Quantum bond vibrations in a C₁₇H₁₃ skeleton with two six-membered rings and one seven-membered ring

In a Su–Schrieffer–Heeger model without Coulomb terms, 17 π electrons in all, each of spin ½, move on 17 carbon atoms, bonded along 1–2–3–4–5–6–7–1, 4–11–10–9–8–5, 10–12–13–14–15–16–17–12. The one-electron matrix h has −t on each of the 19 bonds, and each t is the coordinate of its own untruncated oscillator, with the potential (t − 1)²/κ and the quantum ω. In units of an unstrained bond's hopping, κ = 1 and ω = 0.05. Enclose the ground energy E, counted from the free oscillators' zero-point energy.

Bounds are rounded outwards (lower ones down, upper ones up), and both terms of a bond's energy are rounded so as to lower it. The tables' gaps come from the printed numbers.

At t = 1, det(x + h) = (x − 1)(x + 1)(x¹⁵ − 18x¹³ + 128x¹¹ − 461x⁹ − 2x⁸ + 896x⁷ + 18x⁶ − 924x⁵ − 50x⁴ + 459x³ + 50x² − 83x − 16). The occupied Hückel levels are −2.375, −2.100, −1.701, −1.431, −1.323, −1.000, −0.919, −0.698, 0.217, the last singly, which before rounding give −22.879. A Lewis structure that doubles 2–3, 4–11, 5–8, 6–7, 9–10, 12–17, 13–14, 15–16, at t = 2, gives E ≤ −8·3 = −24.

At any geometry the electrons' energy is at least −tr|X|, with X = h − μ, and tr|X| ≤ tr(A + XA⁻¹X)/2 for every matrix A > 0. That is quadratic in the t's, so H lies above a set of softened harmonic oscillators. For μ = 0 and a diagonal A, each atom adds −A/2. A bond gains −ct², with c the mean of 1/A on its two atoms, and its ground energy is −c/(1 − κc) + (ω/2)(√(1 − κc) − 1).
A = 2.5, as in McClelland's bound, gives E ≥ −17·1.25 − 19(0.6667 + 0.0057) = −34.0256. Better, take A = 2.4 on the 13 atoms with two bonds and 2.8 on the four atoms with three bonds:
nine bonds of type 2–2: c = 5/12, 1 − κc = 7/12, energy −0.7143 − 0.006
eight bonds of type 2–3: c = 65/168, 1 − κc = 103/168, energy −0.6311 − 0.0055
two bonds of type 3–3: c = 5/14, 1 − κc = 9/14, energy −0.5556 − 0.005
So E ≥ −(13·2.4 + 4·2.8)/2 − 9·0.7203 − 8·0.6366 − 2·0.5606 = −33.8967.

From above, relaxing the bonds to t = 1 + κp, with p the bond order, moves the levels to −3.73, −3.37, −2.79, −2.29, −2.05, −1.68, −1.53, −1.21, 0.29, at an elastic cost of 7.078. From the unrounded levels, that determinant gives E ≤ −29.926, and mixing in states with one phonon and one electron–hole pair gives E ≤ −29.969 (40 ms). The tables give upper minus lower bound relative to the upper bound's gain over Hückel, here 7.090. The choice A = |X|, with μ at the Fermi level, makes the inequality exact at one geometry, but here μ lies on the half-filled level, so |X| is singular. The first two rows are worked above, and the last bound is a separate certificate with a full matrix A.
A | E ≥ | gap
a number | −34.0256 | 57%
by number of bonds | −33.8967 | 55%
optimized (0.4 s) | −30.367 | 5.6%

The optimized A leaves frequencies of 0.04 to 0.79 times ω. Against the determinant it loses 0.441, 57% of that in the potential's minimum and 43% in zero-point energy, while the phonon admixture gains 0.043. Uncertified:
bonds | relaxed t | mean t in the lower bound
1–2 | 1.55 | 1.56
1–7 | 1.62 | 1.60
2–3 | 1.76 | 1.72
3–4 | 1.40 | 1.44
4–5 | 1.53 | 1.51
4–11 | 1.65 | 1.62
5–6 | 1.46 | 1.47
5–8 | 1.60 | 1.58
6–7 | 1.70 | 1.68
8–9 | 1.68 | 1.70
9–10 | 1.61 | 1.58
10–11 | 1.61 | 1.64
10–12 | 1.32 | 1.32
12–13, 12–17 | 1.63 | 1.62
13–14, 16–17 | 1.68 | 1.68
14–15, 15–16 | 1.66 | 1.66

one change | range of relaxed t | E ≥, optimized A | E ≤ | gap
ω = 0.03 | as above | −30.292 | −29.952 | 4.8%
ω = 0.3 | as above | −31.257 | −30.150 | 15%
ω = 0.5 | as above | −31.890 | −30.268 | 22%
ω = 1 | as above | −33.326 | −30.502 | 37%
κ = 0.1 | 1.04 to 1.07 | −23.656 | −23.587 | 9.7%
κ = 0.2 | 1.07 to 1.14 | −24.403 | −24.295 | 7.6%
κ = 0.3 | 1.11 to 1.22 | −25.146 | −25.004 | 6.7%
κ = 1.2 | 1.38 to 1.93 | −31.875 | −31.391 | 5.7%
κ = 1.5 | 1.45 to 2.19 | −34.148 | −33.526 | 5.8%